Temple's bound by hand for the lowest S level of charges −1, −1, +2 with masses 5, 1, 20

Particles 1, 2 and 3 have charges −1, −1, +2 and masses 5, 1, 20, and move in continuous space. With ħ = 1,
H = p₁²/10 + p₂²/2 + p₃²/40 − 2/r₁ − 2/r₂ + 1/r₁₂,
where r₁ and r₂ are measured from particle 3 and p₃ = −p₁ − p₂.
The S sector has L = 0 and even parity. Its continuum starts at E∞ = −8, the 1s energy of the pair (1, 3), whose reduced mass is 4. Enclose its lowest level E₁ with a single exponential, relative to the binding energy B = E∞ − E₁.

Bounds are rounded outwards (lower ones down, upper ones up). Gaps and the final percentages come from the printed numbers.

Removing the recoil. Particle 3's kinetic energy and a share of particle 1's attraction form a hydrogenic problem, so p₃²/40 − 0.4/r₁ ≥ −20 × 0.4²/2. That leaves an atom with a fixed centre:
H ≥ H′ = p₁²/10 + p₂²/2 − 1.6/r₁ − 2/r₂ + 1/r₁₂ − 1.6

The next level. Removing the positive term 1/r₁₂ lowers the first levels to −10 (1s1s), −8.5 (1s2s), −74/9 (1s3s) and −8.125 (1s4s). On 1s1s, 1s2s and 1s3s, r₁₂ has the matrix D ≈ [0.7795, −0.2734, −0.1187; −0.2734, 3.008, −0.9234; −0.1187, −0.9234, 6.753], and by Cauchy–Schwarz 1/r₁₂ is at least the operator that is D⁻¹ on them and 0 elsewhere (Bazley's projection). Adding D⁻¹ to their energies gives [−8.66364, 0.13431, 0.04186; 0.13431, −8.13949, 0.05166; 0.04186, 0.05166, −8.06634], with eigenvalues −8.6974, −8.1496 and −8.0225. 1s4s and the higher states stay put, so, rounding down, E₂ ≥ −8.15. With no level in between, (H − E₁)(H + 8.15) ≥ 0, which is Temple's E₁ ≥ ⟨H⟩ − σ²/(−8.15 − ⟨H⟩) for a state with ⟨H⟩ < −8.15 and variance σ².

An uncorrelated function. Take φ = exp(−8r₁ − 0.3r₂), with θᵢ the angle at particle i:
Hφ/φ = −8.04725 − 1.685/r₂ + 1/r₁₂ − 0.12 cos θ₃.
Here ⟨1/r₂⟩ = 0.3, ⟨1/r₁₂⟩ ≈ 0.29923 and ⟨cos θ₃⟩ = 0, so ⟨H⟩ ≈ −8.04725 − 0.50550 + 0.29923 = −8.25352, which rounds up to −8.2535. Also ⟨1/r₁₂²⟩ ≈ 0.17742, ⟨1/r₂²⟩ = 0.18, ⟨1/(r₂r₁₂)⟩ = 5868/34445, ⟨cos² θ₃⟩ = 1/3 and ⟨cos θ₃/r₁₂⟩ = 5760/571787. The covariances of 1/r₂, 1/r₁₂ and cos θ₃ are
[0.0900, 0.0806, 0; 0.0806, 0.0879, 0.0101; 0, 0.0101, 0.333].
Weighted by the coefficients in Hφ/φ, the diagonal gives 0.2555 + 0.0879 + 0.0048 and the cross terms −0.2740, so σ² ≈ 0.0742. Subtracting 0.0742/0.1035 gives −8.971 ≤ E₁ ≤ −8.2535.

For scale, a separate calculation with 111 Hylleraas terms gives −8.50608 ≤ E₁ ≤ −8.50589, whose upper end gives B ≈ 0.506. These are several choices of exp(−αr₁ − βr₂ + γr₁₂), some tuned on a coarse grid:
choice | α, β, γ | E₁ ≤ | σ² | E₁ ≥ | gap/B
hydrogenic | 8, 1.9047…, 0 | −8.127 | 2.47 | none, as ⟨H⟩ > −8.15 | –
tuned for ⟨H⟩ at γ = 0 | 8, 1, 0 | −8.498319 | 0.421 | −9.707 | 2.4
tuned for Temple at γ = 0 | 8, 0.3, 0 | −8.2535 | 0.0742 | −8.971 | 1.4
tuned for ⟨H⟩ | 8, 1, 0 | −8.498319 | 0.421 | −9.707 | 2.4
tuned for Temple | 8, 0.3, 0 | −8.2535 | 0.0742 | −8.971 | 1.4
exact cusps | 8, 1.9047…, 5/6 | −8.390 | 1.387 | −14.17 | 11

One more term, ψ = (1 + t f) exp(−8r₁ − 0.3r₂), with t chosen for the lower bound:
f | t | E₁ ≤ | σ² | E₁ ≥ | gap/B
r₁₂² | −0.0031 | −8.2745 | 0.0826 | −8.938 | 1.3
r₁r₂ cos θ₃ | 0.008 | −8.25377 | 0.0713 | −8.941 | 1.4
The table leaves out f = r₁₂, (r₁ − r₂)², r₁r₂, r₁, r₂, r₂² and (r₁₂ − r₂), each of which removes under 3% of the lower bound's error. For f = r₁₂², in Lehmann's form, E₁ ≥ −8.15 + ‖(H + 8.15)ψ‖²/⟨ψ|H + 8.15|ψ⟩ ≈ −8.15 − (0.08493 + 2.120t + 213.7t²)/(0.1035 − 0.1216t − 183.3t²), which at t = −0.0031 is at least −8.938.

Measured from −8.50589, that function's upper bound is 46% of B higher and its lower bound 85% lower, against 300% without repulsion. Bazley's small matrix itself gives E₁ ≥ −8.698, which is 38% lower, and so beats every Temple bound from these one- and two-term functions.